Quantum bond vibrations in a C₁₇H₁₃⁺ skeleton with one five-membered ring, one six-membered ring and one eight-membered ring

In a Su–Schrieffer–Heeger model without Coulomb terms, 16 π electrons in all, each of spin ½, move on 17 carbon atoms, bonded along 1–2–3–4–5–6–1, 3–12–11–10–9–8–7–4, 7–13–14–15–16–17–13. The one-electron matrix h has −t on each of the 19 bonds, and each t is the coordinate of its own untruncated oscillator, with the potential (t − 1)²/κ and the quantum ω. In units of an unstrained bond's hopping, κ = 1 and ω = 0.1. Enclose the ground energy E, counted from the free oscillators' zero-point energy.

Bounds are rounded outwards (lower ones down, upper ones up), and both terms of a bond's energy are rounded so as to lower it. The tables' gaps come from the printed numbers.

At t = 1, det(x + h) = (x² + x − 1)(x¹⁵ − x¹⁴ − 17x¹³ + 16x¹² + 113x¹¹ − 99x¹⁰ − 376x⁹ + 303x⁸ + 662x⁷ − 483x⁶ − 592x⁵ + 381x⁴ + 225x³ − 118x² − 18x + 2). The occupied Hückel levels are −2.398, −2.074, −1.747, −1.539, −1.268, −0.934, −0.689, −0.618, which before rounding give −22.531. A Lewis structure that doubles 1–6, 3–12, 4–5, 7–13, 8–9, 10–11, 14–15, 16–17, at t = 2, gives E ≤ −8·3 = −24.

At any geometry the electrons' energy is at least −tr|X| − μ, with X = h − μ, and tr|X| ≤ tr(A + XA⁻¹X)/2 for every matrix A > 0. That is quadratic in the t's, so H lies above a set of softened harmonic oscillators. For μ = 0 and a diagonal A, each atom adds −A/2. A bond gains −ct², with c the mean of 1/A on its two atoms, and its ground energy is −c/(1 − κc) + (ω/2)(√(1 − κc) − 1).
A = 2.5, as in McClelland's bound, gives E ≥ −17·1.25 − 19(0.6667 + 0.0113) = −34.132. Better, take A = 2.4 on the 13 atoms with two bonds and 2.8 on the four atoms with three bonds:
ten bonds of type 2–2: c = 5/12, 1 − κc = 7/12, energy −0.7143 − 0.0119
six bonds of type 2–3: c = 65/168, 1 − κc = 103/168, energy −0.6311 − 0.0109
three bonds of type 3–3: c = 5/14, 1 − κc = 9/14, energy −0.5556 − 0.01
So E ≥ −(13·2.4 + 4·2.8)/2 − 10·0.7262 − 6·0.642 − 3·0.5656 = −34.0108.

From above, relaxing the bonds to t = 1 + κp, with p the bond order, moves the levels to −3.72, −3.31, −2.85, −2.44, −2.01, −1.58, −1.24, −1.04, at an elastic cost of 6.964. From the unrounded levels, that determinant gives E ≤ −29.407, and mixing in states with one phonon and one electron–hole pair gives E ≤ −29.493 (30 ms). The unrounded levels' HOMO–LUMO gap goes from 0.540 to 0.996. The tables give upper minus lower bound relative to the upper bound's gain over Hückel, here 6.962. The choice A = |X|, with μ at the Fermi level, makes the inequality exact at one geometry. At the relaxed one its diagonal is 2.21, 2.14, 2.46, 2.39, 2.17, 2.17, 2.37, 2.04, 2.17, 2.02, 2.19, 1.98, 2.32, 2.06, 2.09, 2.09, 2.06. The first two rows are worked above, and the last bound is a separate certificate with a full matrix A.
A | E ≥ | gap
a number | −34.132 | 67%
by number of bonds | −34.0108 | 65%
|X| with every t ≈ 1.59 | no bound: the oscillators are unstable | undefined
|X| at the relaxed geometry | no bound: the oscillators are unstable | undefined
optimized (40 ms) | −29.857 | 5.2%

The optimized A leaves frequencies of 0.22 to 0.79 times ω. Against the determinant it loses 0.450, 7.9% of that in the potential's minimum and 92.1% in zero-point energy, while the phonon admixture gains 0.086. Uncertified:
bonds | Hückel p | relaxed t | mean t in the lower bound
1–2 | 0.69 | 1.70 | 1.69
1–6 | 0.62 | 1.62 | 1.61
2–3 | 0.57 | 1.58 | 1.57
3–4 | 0.49 | 1.52 | 1.51
3–12 | 0.52 | 1.49 | 1.48
4–5 | 0.61 | 1.63 | 1.62
4–7 | 0.45 | 1.38 | 1.39
5–6 | 0.68 | 1.68 | 1.67
7–8 | 0.50 | 1.43 | 1.47
7–13 | 0.55 | 1.68 | 1.61
8–9 | 0.70 | 1.76 | 1.70
9–10 | 0.56 | 1.52 | 1.55
10–11 | 0.64 | 1.65 | 1.61
11–12 | 0.63 | 1.66 | 1.66
13–14, 13–17 | 0.51 | 1.43 | 1.44
14–15, 16–17 | 0.73 | 1.82 | 1.77
15–16 | 0.56 | 1.44 | 1.46

one change | range of relaxed t | E ≥, relaxed A | E ≥, optimized A | E ≤ | gap
ω = 0.03 | as above | unstable | −29.556 | −29.434 | 1.8%
ω = 0.3 | as above | unstable | −30.624 | −29.636 | 14%
ω = 0.5 | as above | unstable | −31.316 | −29.756 | 22%
ω = 1 | as above | unstable | −32.866 | −29.993 | 39%
κ = 0.1 | 1.04 to 1.07 | −23.270 | −23.269 | −23.225 | 6.3%
κ = 0.2 | 1.09 to 1.15 | −24.007 | −24.004 | −23.920 | 6.0%
κ = 0.3 | 1.13 to 1.23 | −24.742 | −24.736 | −24.614 | 5.9%
κ = 1.2 | 1.43 to 2.01 | unstable | −31.336 | −30.900 | 5.2%
κ = 1.5 | 1.50 to 2.31 | unstable | −33.589 | −33.025 | 5.4%